An exciton in one subband of a thick well in a magnetic field

The attraction v is the mean of 1/√(r² + z²) over a Gaussian separation z with standard deviation w = 0.25. In excitonic units the relative motion in the continuum plane has H = −½∇² + V, with V = −v + 0.0078125r² for equal masses and zero pseudomomentum in a field B = 0.25. Enclose E, the lowest level with angular momentum m = 0.

Bounds are rounded outwards (lower ones down, upper ones up), and coefficients so as to lower each tangent and raise the parabola. Gaps and percentages come from the printed numbers.

Near 0, v ≈ 3.192 ln(0.5298/r), and far out v ≈ 1/r − 0.03125/r³. Since V ≥ −1/r, the Coulomb level with no nodes, n = 1/2, gives E ≥ −1²/(2·0.5²) = −2. V is convex in 1/r, so it lies above its tangent at r = 0.37, −0.463 − 0.6963/r. Hence E ≥ −0.463 − 0.6963²/(2·0.5²) ≥ −1.433. V is concave in r², so it lies below the parabola −1.312 + 0.3588r² that touches at r = 1.1. Its frequency is ω = √0.7176, so E ≤ −1.312 + ω ≤ −0.464.

The positive function ψ = (r + 0.18)^(0.252) exp(−1.53r) has
  Hψ/ψ = V − 1.17045 + 0.065/r + 1.08556/(r + 0.18) + 0.094248/(r + 0.18)².
Interval arithmetic shows that this exceeds −1.1 everywhere, so by Barta's theorem E does too.
Some values, each from the unrounded v:
r | r·v | V | tangent | parabola | Hψ/ψ
0.02 | 0.209 | −10.5 | −35.3 | −1.31 | −0.611
0.08 | 0.495 | −6.19 | −9.17 | −1.31 | −0.980
0.2 | 0.737 | −3.68 | −3.94 | −1.30 | −1.02
0.4 | 0.881 | −2.20 | −2.20 | −1.25 | −1.06
0.6 | 0.934 | −1.55 | −1.62 | −1.18 | −1.07
0.8 | 0.959 | −1.19 | −1.33 | −1.08 | −1.08
1 | 0.972 | −0.964 | −1.16 | −0.953 | −1.08
2 | 0.992 | −0.465 | −0.811 | 0.123 | −1.09
4 | 0.998 | −0.125 | −0.637 | 4.43 | −1.01

Temple's E ≥ ⟨H⟩ − variance/(ρ − ⟨H⟩) needs a floor ρ under all but one level of m = 0. The tangent at r = 2, with n = 3/2, gives 0.0864 − 1.103²/(2·1.5²) ≥ −0.184. That is used as ρ. The trial φ = (1 + 2.3r)exp(−2.3r) has Hφ = (5.29 − 6.0835r)exp(−2.3r) + Vφ, so ⟨H⟩ ≈ 0.882 − 1.924 + 0.005 = −1.037, the first term being kinetic, with variance 0.177. Subtracting 0.177/0.853 gives E ≥ −1.25.

Lehmann's and Ritz's bounds from (1 + αr)exp(−αr), with a geometric sequence of α chosen afresh in each row. The moments (uncertified) are Ritz's, and the variance is that of the mixture with the highest Temple bound. Gaps are relative to the last ⟨v⟩.
functions | first α | ratio | ⟨r⟩ | ⟨v⟩ | variance | lower | upper | gap/⟨v⟩ | seconds, given the α
1 | 2.3 | – | 0.676 | 1.92 | 0.18 | −1.25 | −1.03 | 0.12 | 0.04
2 | 2 | 3 | 0.750 | 1.81 | 0.019 | −1.082 | −1.059 | 0.013 | 0.03
3 | 2 | 3 | 0.752 | 1.81 | 0.0060 | −1.0668 | −1.0599 | 0.0039 | 0.03
5 | 0.9 | 2 | 0.788 | 1.77 | 0.0030 | −1.0655 | −1.0622 | 0.0019 | 0.05
8 | 0.9 | 2 | 0.788 | 1.77 | 5.9e-5 | −1.062301 | −1.062234 | 3.8e-5 | 0.06
12 | 0.9 | 2 | 0.788 | 1.77 | 1.2e-5 | −1.062248 | −1.062234 | 7.9e-6 | 0.1
17 | 0.7 | 1.5 | 0.788 | 1.77 | 2.1e-6 | −1.0622415 | −1.0622391 | 1.4e-6 | 0.1

So −1.0622415 ≤ E ≤ −1.0622391. Half of the variance comes from r < 0.061 with one function, and from r < 2.7e-4 with 17. Relative to ⟨v⟩, the earlier lower bounds fall short of the best upper one by 53% (Coulomb), 21% (tangent) and 2.1% (Barta).

Varying w:
w | tangent | parabola | lower | upper
0.0875 | −1.832 | −0.487 | −1.4450 | −1.4448
0.175 | −1.596 | −0.476 | −1.1988 | −1.1987
0.25 | −1.433 | −0.464 | −1.0623 | −1.0622
0.35 | −1.266 | −0.447 | −0.9327 | −0.9326
0.7 | −0.919 | −0.385 | −0.6783 | −0.6781